Sturmian bounds for H₇⁶⁺ as a piece of the face-centred cubic lattice

Nuclei 1–7, each of charge 1, are fixed at (0,0,1), (1,0,0), (1,1,1), (1,2,0), (2,1,0), (2,2,1) and (3,1,1), in units of 2.5/√2. An electron in ℝ³, at distances r₁, …, r₇ from them, has H = −½Δ − 1/r₁ − … − 1/r₇ in atomic units. We enclose its ground energy E.

Bounds are rounded outwards (lower ones down, upper ones up), and the ratios Mv/v up for E's lower bound and down for its upper one. Gaps and percentages of −E come from the printed bounds.

The point group is C₁, and no two sites are equivalent. The table gives the distances Rᵢⱼ, the potential of the other charges Zⱼ, and ⟨H⟩ (rounded up) in each nucleus's own 1s orbital. Distances, overlaps and matrices are shown rounded, but used unrounded.
site | to 1 | to 2 | to 3 | to 4 | to 5 | to 6 | to 7 | Σ Zⱼ/Rᵢⱼ | 1s energy
1 | 0 | 2.5 | 2.5 | 4.33 | 4.33 | 5 | 5.59 | 1.64 | −2.12
2 | 2.5 | 0 | 2.5 | 3.54 | 2.5 | 4.33 | 4.33 | 1.94 | −2.41
3 | 2.5 | 2.5 | 0 | 2.5 | 2.5 | 2.5 | 3.54 | 2.28 | −2.73
4 | 4.33 | 3.54 | 2.5 | 0 | 2.5 | 2.5 | 4.33 | 1.94 | −2.41
5 | 4.33 | 2.5 | 2.5 | 2.5 | 0 | 2.5 | 2.5 | 2.23 | −2.68
6 | 5 | 4.33 | 2.5 | 2.5 | 2.5 | 0 | 2.5 | 2.03 | −2.49
7 | 5.59 | 4.33 | 3.54 | 4.33 | 2.5 | 2.5 | 0 | 1.72 | −2.20
Site 3 gives E ≤ −2.73, and merging all 7 units of charge gives E ≥ −24.5.

In the inner product of −½Δ + k²/2, k/rᵢ = Σₙ Pᵢₙ/n, where Pᵢₙ projects on the n² Sturmians of shell n about site i (hydrogen orbitals, all with exponent k). So H ≥ −k²/2 exactly when K = Σ ZᵢPᵢₙ/n is at most k (Birman–Schwinger). Past shell N, replacing 1/n by 1/(N+1) raises K and gives a lower bound on E, while replacing it by 0 gives an upper bound. As Σₙ Pᵢₙ = 1, either leaves a finite matrix.

For N = 1, K ≤ 3.5 + ½Σ ZᵢPᵢ₁, and that sum's nonzero eigenvalues are those of Mᵢⱼ = S(Rᵢⱼ)Zⱼ, with the overlap S(R) = (1+kR)e^(−kR). For a positive v, the top one lies between the least and greatest (Mv)ᵢ/vᵢ (Collatz–Wielandt). At k = 4.1, S(2.5) = 0.00040 and the rest are under 0.0005. With v = 1 the greatest ratio is 1.002. So K ≤ 3.5 + 1.002/2 ≤ 4.1, and E ≥ −8.405.
For the upper bound, K ≥ Σ ZᵢPᵢ₁. At k = 1.45, S(2.5) = 0.123, S(3.54) = 0.036, S(4.33) = 0.014, S(5) = 0.0059 and S(5.59) = 0.0027. Here are M and a v:
M | 1 | 2 | 3 | 4 | 5 | 6 | 7 | v | Mv/v
1 | 1 | 0.123 | 0.123 | 0.014 | 0.014 | 0.006 | 0.003 | 2 | 1.490
2 | 0.123 | 1 | 0.123 | 0.036 | 0.123 | 0.014 | 0.014 | 3 | 1.469
3 | 0.123 | 0.123 | 1 | 0.123 | 0.123 | 0.123 | 0.036 | 4 | 1.480
4 | 0.014 | 0.036 | 0.123 | 1 | 0.123 | 0.123 | 0.014 | 3 | 1.506
5 | 0.014 | 0.123 | 0.123 | 0.123 | 1 | 0.123 | 0.123 | 4 | 1.469
6 | 0.006 | 0.014 | 0.123 | 0.123 | 0.123 | 1 | 0.123 | 3 | 1.551
7 | 0.003 | 0.014 | 0.036 | 0.014 | 0.123 | 0.123 | 1 | 2 | 1.547
So K reaches 1.469 ≥ 1.45, and E ≤ −1.05125.

More shells, with k tuned, give these bounds in interval arithmetic.
N | functions | tail 7/(N+1) | lower | upper | gap/(−E) | time
1 | 7 | 7/2 | −8.01 | −1.08 | 232% | 60 ms
2 | 35 | 7/3 | −4.55 | −1.65 | 97% | 50 ms
3 | 98 | 7/4 | −3.39 | −2.21 | 40% | 60 ms
4 | 210 | 7/5 | −3.11 | −2.62 | 16% | 0.1 s
6 | 637 | 1 | −3.015 | −2.940 | 2.5% | 0.5 s
8 | 1428 | 7/9 | −3.002 | −2.979 | 0.77% | 3.9 s
9 | 1995 | 7/10 | −2.999 | −2.983 | 0.54% | 6.7 s
From N = 6 to 9 the gap falls like N^−3.8. The upper bound passes site 3's −2.73 by N = 6. An uncertified Ritz calculation in 337 Gaussians gives −2.993.

A cut only misprices the weight beyond it. Here, uncertified, are the N = 9 trial state's weights ⟨Pᵢₙ⟩ in percent, the Gaussians' ⟨1/rᵢ⟩ = −∂E/∂Zᵢ, and the same derivative of the N = 2 lower bound.
site | n=1 | 2 | 3 | 4 | 5 | 6 | 7 | n>7 | ⟨1/rᵢ⟩ | at N=2
1 | 0.4 | 2.3 | 9.1 | 21.0 | 27.7 | 21.8 | 11.1 | 6.6 | 0.304 | 1.05
2 | 3.6 | 10.4 | 23.8 | 32.3 | 21.0 | 5.6 | 1.1 | 2.2 | 0.434 | 1.16
3 | 21.8 | 29.3 | 27.9 | 15.8 | 3.2 | 0.6 | 0.5 | 0.9 | 0.729 | 1.45
4 | 5.5 | 15.3 | 30.9 | 32.2 | 12.4 | 1.2 | 0.8 | 1.7 | 0.495 | 1.25
5 | 18.3 | 27.9 | 29.6 | 17.7 | 4.0 | 0.9 | 0.6 | 1.0 | 0.690 | 1.46
6 | 7.0 | 16.7 | 29.6 | 29.0 | 12.3 | 2.6 | 1.1 | 1.7 | 0.515 | 1.33
7 | 1.1 | 4.7 | 15.5 | 29.5 | 29.1 | 13.8 | 3.2 | 3.1 | 0.355 | 1.09
So ⟨−½Δ⟩ ≈ −2.993 + 0.304 + 0.434 + 0.729 + 0.495 + 0.690 + 0.515 + 0.355 ≈ 0.53. Cutting only some sites from 6 shells to 2 drops the lower bound from −3.015 to −3.231 for {1} (7.2% of −E), −3.190 for {7} (5.9%), −3.152 for {2} (4.6%), −3.117 for {6} (3.4%), −3.114 for {4} (3.3%), −3.072 for {5} (1.9%) and −3.067 for {3} (1.7%).

Changing the charge of {5}, at N = 6:
charge | E
0.25 | [−2.600, −2.539]
0.5 | [−2.722, −2.660]
0.75 | [−2.857, −2.792]
1 | [−3.015, −2.940]
1.25 | [−3.23, −3.11]
1.5 | [−3.55, −3.32]
E is concave in it, with slope −⟨1/r₅⟩. So the chords from 1 to 0.25 and 1.25 prove 0.45 ≤ ⟨1/r₅⟩ ≤ 1.16.